Stacking of close-packed layers, with V₂, V₃, V₄, V₅ and V₆

An infinite stack of close-packed layers has each layer in position A, B or C, unlike the one below. Let δₖ be 1 if layers i − k and i have the same position, and 0 otherwise. The energy is the sum over i of w = V₂δ₂ + V₃δ₃ + V₄δ₄ + V₅δ₅ + V₆δ₆. Bound the least energy per layer, E₀, over all sequences, for (V₂, V₃, V₄, V₅, V₆) = (5, 5, −5, −2, 6), (−3, −3, −2, −1, 2) and (1, 6, 5, 5, −3).

Call a layer h if its two neighbours have the same position, and c otherwise. Then δ₂ = 1 after h, δ₃ = 1 after cc, δ₄ = 1 after chc, hch or hhh, δ₅ = 1 after ccch, cchh, chhc, hccc or hhcc and δ₆ = 1 after ccccc, cchcc, chcch, chchh, chhhc, hcchc, hchch, hchhh, hhchc, hhhch or hhhhh. A sequence is a walk v → v′ on 16 states, the last four symbols, and w(x) is the cost of appending x. For any function u, u(v′) − u(v) telescopes, so E₀ ≥ min [w + u(v′) − u(v)] over all steps. Any cycle's mean cost is an upper bound, and the best u reaches the minimum mean cycle.

For (5, 5, −5, −2, 6), no step is cheaper than appending c to ccch, so E₀ ≥ −5. Howard's policy iteration chooses one step p from each state, at first the cheapest. It keeps the best cycle, reroutes the states that miss it, and solves u(v) = w − (cycle mean) + u(v′) along p. The next round takes the steps of least w + u(v′). The table gives each round's p, after rerouting, and its u.

v | w(c) | w(h) | p₁ | u₁ | p₂ | u₂ | p₃ | u₃
cccc | 11 | 3 | h | 17/6 | h | 17/6 | h | 17/6
ccch | −5 | 3 | c | 0 | c | 0 | c | 0
cchc | 11 | 0 | h | 31/6 | h | 31/6 | h | 31/6
cchh | −2 | 0 | c | 9 | h | 8 | c | 19/3
chcc | 3 | 11 | c | 17/3 | c | 17/3 | c | 17/3
chch | −5 | 11 | c | 16/3 | c | 16/3 | c | 16/3
chhc | 3 | 0 | h | 67/6 | c | 17/2 | c | 17/2
chhh | 6 | 0 | h | 49/6 | h | 49/6 | h | 49/6
hccc | 5 | 3 | h | 17/6 | h | 17/6 | h | 17/6
hcch | 1 | 3 | c | 6 | c | 6 | c | 6
hchc | 5 | 6 | c | 21/2 | c | 21/2 | c | 21/2
hchh | −2 | 6 | c | 9 | c | 19/3 | c | 19/3
hhcc | 3 | 5 | c | 17/3 | c | 17/3 | c | 17/3
hhch | 1 | 5 | c | 34/3 | c | 34/3 | h | 67/6
hhhc | 3 | 6 | c | 17/2 | c | 17/2 | c | 17/2
hhhh | 0 | 6 | c | 25/3 | c | 25/3 | c | 25/3

Gaps are relative to the full range of the energy per layer, from the minimum to the maximum mean cycle, 65/6.
Round 1: repeating (chccch) = 18R gives E₀ ≤ 1/6. The worst step, chhc → hhcc, gives E₀ ≥ 3 + 17/3 − 67/6 = −5/2, a gap of 25%.
Round 2: repeating (chccch) = 18R gives E₀ ≤ 1/6. The worst step, cchh → chhc, gives E₀ ≥ −2 + 17/2 − 8 = −3/2, a gap of 15%.
Round 3: repeating (chccch) = 18R gives E₀ ≤ 1/6. Take u = u₃. Then no excess Δ = w + u(v′) − u(v) − 1/6 is negative:

v | u | Δ(c) | Δ(h)
cccc | 17/6 | 65/6 | 0
ccch | 0 | 0 | 55/6
cchc | 31/6 | 34/3 | 0
cchh | 19/3 | 0 | 5/3
chcc | 17/3 | 0 | 67/6
chch | 16/3 | 0 | 71/6
chhc | 17/2 | 0 | 5/2
chhh | 49/6 | 37/6 | 0
hccc | 17/6 | 29/6 | 0
hcch | 6 | 0 | 19/6
hchc | 21/2 | 0 | 2/3
hchh | 19/3 | 0 | 23/3
hhcc | 17/3 | 0 | 31/6
hhch | 67/6 | 1/6 | 0
hhhc | 17/2 | 0 | 17/2
hhhh | 25/3 | 0 | 35/6

Δ vanishes along chch → hchc → chcc → hccc → ccch → cchc → chch, which repeats (ccchch), the polytype 18R with layers ABCABACABCACBCABCB, so E₀ = (2V₂ + 2V₃ + 3V₄ + 2V₅)/6 = 1/6. No other cycle ties. A cheapest fault, …(ccchch) ch (ccchch)…, pays 2/3 on hchc → chch. Now vary V₃ alone. As E₀ is concave, certificates at the crossings and limits (not shown) prove the whole table.

a ground state | E₀ | range
(c) = 3C | 6 + V₃ | V₃ ≤ −14
(cccch) = 10H | (2 + 3V₃)/5 | −14 ≤ V₃ ≤ −59/6
(cccchch) = 7H | (3V₃ − 9)/7 | −59/6 ≤ V₃ ≤ −9/4
(ccchch) = 18R | (2V₃ − 9)/6 | −9/4 ≤ V₃ ≤ 6
(ch) = 4H | 1/2 | V₃ ≥ 6

For (−3, −3, −2, −1, 2), no step is cheaper than appending h to cchc, so E₀ ≥ −3 − 2 = −5.

v | w(c) | w(h) | p₁ | u₁ | p₂ | u₂ | p₃ | u₃ | p₄ | u₄ | p₅ | u₅
cccc | −1 | −4 | h | −6 | h | −2/3 | h | −2/3 | h | −2/7 | h | −2/7
ccch | −2 | −4 | h | −5 | c | 0 | c | 0 | h | 0 | h | 0
cchc | −1 | −5 | h | −8 | h | −4/3 | h | −4/3 | h | 4/7 | h | 4/7
cchh | −1 | −5 | h | −4 | h | 5/3 | c | 1/3 | h | 2/7 | h | 2/7
chcc | −4 | −1 | c | −7 | c | −4/3 | c | −4/3 | c | −4/7 | c | −4/7
chch | −2 | −1 | c | −6 | c | 1/3 | c | 1/3 | c | 13/7 | c | 13/7
chhc | −4 | −5 | h | −4 | c | −2 | c | −2 | c | −6/7 | c | −6/7
chhh | 2 | −5 | h | −2 | c | 10/3 | h | −1/3 | h | 11/7 | h | 11/7
hccc | −3 | −4 | h | −6 | h | −2/3 | h | −2/3 | h | −2/7 | h | −2/7
hcch | 0 | −4 | h | −5 | h | 1 | h | −1/3 | h | 0 | h | 0
hchc | −3 | −3 | c | −7 | c | −1 | c | −1 | c | 1/7 | c | 1/7
hchh | −1 | −3 | h | −2 | h | 11/3 | c | 1/3 | h | 16/7 | c | 13/7
hhcc | −4 | −3 | c | −7 | c | −4/3 | c | −4/3 | c | −4/7 | c | −4/7
hhch | 0 | −3 | h | −2 | c | 7/3 | c | 7/3 | h | 3 | h | 18/7
hhhc | −4 | −3 | c | −8 | c | −2 | c | −2 | c | −6/7 | c | −6/7
hhhh | 0 | −3 | h | 0 | c | 4/3 | c | 4/3 | c | 20/7 | c | 20/7

Gaps are relative to the full range, 64/21.
Round 1: repeating (h) = 2H gives E₀ ≤ −3. The worst step, hhhh → hhhc, gives E₀ ≥ −8, a gap of 164%.
Round 2: repeating (chccch) = 18R gives E₀ ≤ −10/3. The worst step, chhh → hhhh, gives E₀ ≥ −5 + 4/3 − 10/3 = −7, a gap of 120%.
Round 3: repeating (chccch) = 18R gives E₀ ≤ −10/3. The worst step, cchh → chhh, gives E₀ ≥ −5 − 1/3 − 1/3 = −17/3, a gap of 77%.
Round 4: repeating (hhhccch) = 7H gives E₀ ≤ −26/7. The worst step, hchh → chhc, gives E₀ ≥ −1 − 6/7 − 16/7 = −29/7, a gap of 14%.
Round 5: repeating (hhhccch) = 7H gives E₀ ≤ −26/7. Take u = u₅. Then no excess Δ = w + u(v′) − u(v) + 26/7 is negative:

v | u | Δ(c) | Δ(h)
cccc | −2/7 | 19/7 | 0
ccch | 0 | 16/7 | 0
cchc | 4/7 | 11/7 | 0
cchh | 2/7 | 11/7 | 0
chcc | −4/7 | 0 | 23/7
chch | 13/7 | 0 | 19/7
chhc | −6/7 | 0 | 15/7
chhh | 11/7 | 23/7 | 0
hccc | −2/7 | 5/7 | 0
hcch | 0 | 30/7 | 0
hchc | 1/7 | 0 | 17/7
hchh | 13/7 | 0 | 3/7
hhcc | −4/7 | 0 | 9/7
hhch | 18/7 | 9/7 | 0
hhhc | −6/7 | 0 | 29/7
hhhh | 20/7 | 0 | 5/7

Δ vanishes along hhhh → hhhc → hhcc → hccc → ccch → cchh → chhh → hhhh, which repeats (ccchhhh), the polytype 7H with layers ABCABAB, so E₀ = (4V₂ + 2V₃ + 2V₄ + 4V₅)/7 = −26/7. No other cycle ties. A cheapest fault, …(ccchhhh) h (ccchhhh)…, pays 5/7 on hhhh → hhhh. Now vary V₅ alone.

a ground state | E₀ | range
(ccchh) = 5H | (5V₅ − 12)/5 | V₅ ≤ −26/15
(ccchhhh) = 7H | (4V₅ − 22)/7 | −26/15 ≤ V₅ ≤ −1/10
(cchhhh) = 18R | (2V₅ − 19)/6 | −1/10 ≤ V₅ ≤ 1/2
(h) = 2H | −3 | V₅ ≥ 1/2

For (1, 6, 5, 5, −3), no step is cheaper than appending c to chhh, so E₀ ≥ −3.

v | w(c) | w(h) | p₁ | u₁ | p₂ | u₂
cccc | 3 | 6 | h | 9 | h | 9
ccch | 5 | 6 | c | 4 | c | 4
cchc | 3 | 6 | c | 0 | c | 0
cchh | 5 | 6 | c | 13 | h | 7
chcc | 11 | −2 | h | −2 | h | −2
chch | 5 | −2 | h | 1 | h | 1
chhc | 11 | 6 | h | 9 | h | 9
chhh | −3 | 6 | c | 2 | c | 2
hccc | 6 | 6 | c | 14 | h | 9
hcch | 2 | 6 | c | 1 | c | 1
hchc | 6 | 3 | c | 3 | c | 3
hchh | 5 | 3 | h | 4 | h | 4
hhcc | 11 | 1 | h | 1 | h | 1
hhch | 2 | 1 | c | 4 | c | 4
hhhc | 11 | 3 | h | 6 | h | 6
hhhh | 0 | 3 | c | 5 | c | 5

Gaps are relative to the full range, 34/5.
Round 1: repeating (chc) = 6H gives E₀ ≤ 1. The worst step, cchh → chhh, gives E₀ ≥ 6 + 2 − 13 = −5, a gap of 88%.
Round 2: repeating (chc) = 6H gives E₀ ≤ 1. Take u = u₂. Then no excess Δ = w + u(v′) − u(v) − 1 is negative:

v | u | Δ(c) | Δ(h)
cccc | 9 | 2 | 0
ccch | 4 | 0 | 8
cchc | 0 | 0 | 6
cchh | 7 | 6 | 0
chcc | −2 | 21 | 0
chch | 1 | 6 | 0
chhc | 9 | 2 | 0
chhh | 2 | 0 | 8
hccc | 9 | 5 | 0
hcch | 1 | 0 | 11
hchc | 3 | 0 | 0
hchh | 4 | 9 | 0
hhcc | 1 | 18 | 0
hhch | 4 | 0 | 0
hhhc | 6 | 5 | 0
hhhh | 5 | 0 | 2

Δ vanishes along hcch → cchc → chcc → hcch, which repeats (cch), the polytype 6H with layers ABCACB, so E₀ = (V₂ + V₃ + V₄ + 3V₆)/3 = 1. Other cycles, such as (chhh) = 8H and (chchhh) = 6H, have no excess either. In all, 10 steps on 9 states lie on such cycles. The largest eigenvalue of their adjacency matrix is the root 1.1510 of x⁶ − x² − 1, whose logarithm, 0.141, is the residual entropy per layer. Now vary V₄ alone.

a ground state | E₀ | range
(h) = 2H | V₄ − 2 | V₄ ≤ −1
(chchhh) = 6H | (2V₄ − 7)/3 | −1 ≤ V₄ ≤ 5
(cch) = 6H | (V₄ − 2)/3 | 5 ≤ V₄ ≤ 11
(c) = 3C | 3 | V₄ ≥ 11